19 free fermions in an undecomino

A B · ·
C D · ·
E F · G
H I J K

A to K are unit squares. Spinless fermions fill the lowest 19 levels λₙ of the continuum −∇² in their union, which has hard walls. Bound each level and the total energy. What would spin change?

Bounds are rounded outwards (lower ones down, upper ones up). Gaps and percentages come from the printed bounds.

With area 11, the Li–Yau bound on the sum is 2π×19²/11 ≥ 206.2. Cutting the region into rectangles, and freeing each side that isn't entirely wall, lowers every level. A rectangle's levels are π² times the sum of (half-waves/length)² along x and y:

piece | size | hard on | levels/π²
ABCDEF | 2×3 | left, right, top | (1/2)² + (1/6)² = 5/18; (1/2)² + (1/2)² = 1/2; (1/2)² + (5/6)² = 17/18; 1 + (1/6)² = 37/36; 1 + (1/2)² = 5/4; (1/2)² + (7/6)² = 29/18; 1 + (5/6)² = 61/36; (3/2)² + (1/6)² = 41/18; 1 + (7/6)² = 85/36; (1/2)² + (3/2)² = 5/2; (3/2)² + (1/2)² = 5/2; too high: (3/2)² + (5/6)² = 53/18
G | 1×1 | left, right, top | 1 + (1/2)² = 5/4; too high: 1 + (3/2)² = 13/4
HIJK | 4×1 | left, right, bottom | (1/4)² + (1/2)² = 5/16; (1/2)² + (1/2)² = 1/2; (3/4)² + (1/2)² = 13/16; 1 + (1/2)² = 5/4; (5/4)² + (1/2)² = 29/16; (1/4)² + (3/2)² = 37/16; (1/2)² + (3/2)² = 5/2; (3/2)² + (1/2)² = 5/2; too high: (3/4)² + (3/2)² = 45/16

Hard partitions raise every level:

piece | size | levels/π²
ABCDEFHI | 2×4 | (1/2)² + (1/4)² = 5/16; (1/2)² + (1/2)² = 1/2; (1/2)² + (3/4)² = 13/16; 1 + (1/4)² = 17/16; (1/2)² + 1 = 5/4; 1 + (1/2)² = 5/4; 1 + (3/4)² = 25/16; (1/2)² + (5/4)² = 29/16; 1 + 1 = 2; (3/2)² + (1/4)² = 37/16; (1/2)² + (3/2)² = 5/2; (3/2)² + (1/2)² = 5/2; 1 + (5/4)² = 41/16; (3/2)² + (3/4)² = 45/16; 1 + (3/2)² = 13/4; (3/2)² + 1 = 13/4; too high: (1/2)² + (7/4)² = 53/16
GK | 1×2 | 1 + (1/2)² = 5/4; 1 + 1 = 2; 1 + (3/2)² = 13/4; too high: 2² + (1/2)² = 17/4
J | 1×1 | 1 + 1 = 2; too high: 1 + 2² = 5

Crouzeix–Raviart levels μₙ on triangles of diameter at most h give 1/λₙ ≤ 1/μₙ + (0.1893h)² (Liu). This proves λ₂₃ ≥ 35.4, which lets the Lehmann–Goerisch method turn 22 piecewise polynomial Ritz functions into lower bounds. Level by level, there are four lower bounds and two upper ones:

n | ≥ cut | ≥ enclosing 4×4 box | ≥ Liu | ≥ Lehmann | ≤ Ritz | ≤ partitioned
1 | 2.74 | 1.23 | 3.04 | 3.04731 | 3.04732 | 3.09
2 | 3.08 | 3.08 | 4.80 | 4.81355 | 4.81356 | 4.94
3 | 4.93 | 3.08 | 7.73 | 7.76295 | 7.76297 | 8.02
4 | 4.93 | 4.93 | 9.27 | 9.35688 | 9.35692 | 10.49
5 | 8.01 | 6.16 | 10.13 | 10.19992 | 10.19994 | 12.34
6 | 9.32 | 6.16 | 11.27 | 11.33626 | 11.33628 | 12.34
7 | 10.14 | 8.01 | 12.26 | 12.32569 | 12.32570 | 12.34
8 | 12.33 | 8.01 | 13.53 | 13.60512 | 13.60514 | 15.43
9 | 12.33 | 10.48 | 15.22 | 15.31592 | 15.31594 | 17.89
10 | 12.33 | 10.48 | 17.29 | 17.41079 | 17.41081 | 19.74
11 | 15.90 | 11.10 | 17.94 | 18.07809 | 18.07811 | 19.74
12 | 16.72 | 12.33 | 19.60 | 19.73920 | 19.73921 | 19.74
13 | 17.88 | 12.33 | 21.85 | 22.08119 | 22.08126 | 22.83
14 | 22.48 | 15.42 | 23.08 | 23.32431 | 23.32439 | 24.68
15 | 22.82 | 15.42 | 24.28 | 24.55781 | 24.55795 | 24.68
16 | 23.30 | 16.03 | 24.74 | 24.98623 | 24.98645 | 25.30
17 | 24.67 | 16.03 | 25.77 | 26.04081 | 26.04109 | 27.76
18 | 24.67 | 17.88 | 27.95 | 28.26663 | 28.26716 | 32.08
19 | 24.67 | 17.88 | 30.41 | 30.80949 | 30.81082 | 32.08

Below, bracketing sums the cut and partitioned columns, and the finer Liu row and the last row sum theirs. The other rows are separate runs. Rows with a polynomial degree use Lehmann–Goerisch and Ritz, on meshes that are plain or graded towards the re-entrant corners. Liu's totals are compared with the last upper bound.

method | size | total ≥ | total ≤ | gap/upper | time
bracketing | 3 and 3 pieces | 273 | 346 | 21% | –
Liu, h = 0.35 | 492 edges | 284.4 | – | 12% | 70 ms
Liu, h = 0.088 | 8304 edges | 320.1 | – | 0.92% | 1.3 s
degree 2 | 141 functions | 241 | 337 | 28% | 30 ms
degree 3 | 343 functions | 320.2 | 323.9 | 1.1% | 40 ms
degree 3, graded | 547 functions | 321.2 | 323.7 | 0.77% | 70 ms
degree 5, graded | 2171 functions | 323.0581 | 323.0611 | 0.00093% | 0.2 s

With spin ½, the 19 particles can share orbitals.

up, down | lower | upper | share of the polarized energy
18, 1 | 295.29 | 295.30 | 91%
17, 2 | 271.84 | 271.85 | 84%
16, 3 | 253.56 | 253.57 | 78%
15, 4 | 237.93 | 237.94 | 74%
14, 5 | 223.57 | 223.58 | 69%
13, 6 | 211.58 | 211.60 | 65%
12, 7 | 201.83 | 201.84 | 62%
11, 8 | 195.70 | 195.71 | 61%
10, 9 | 192.93 | 192.94 | 60%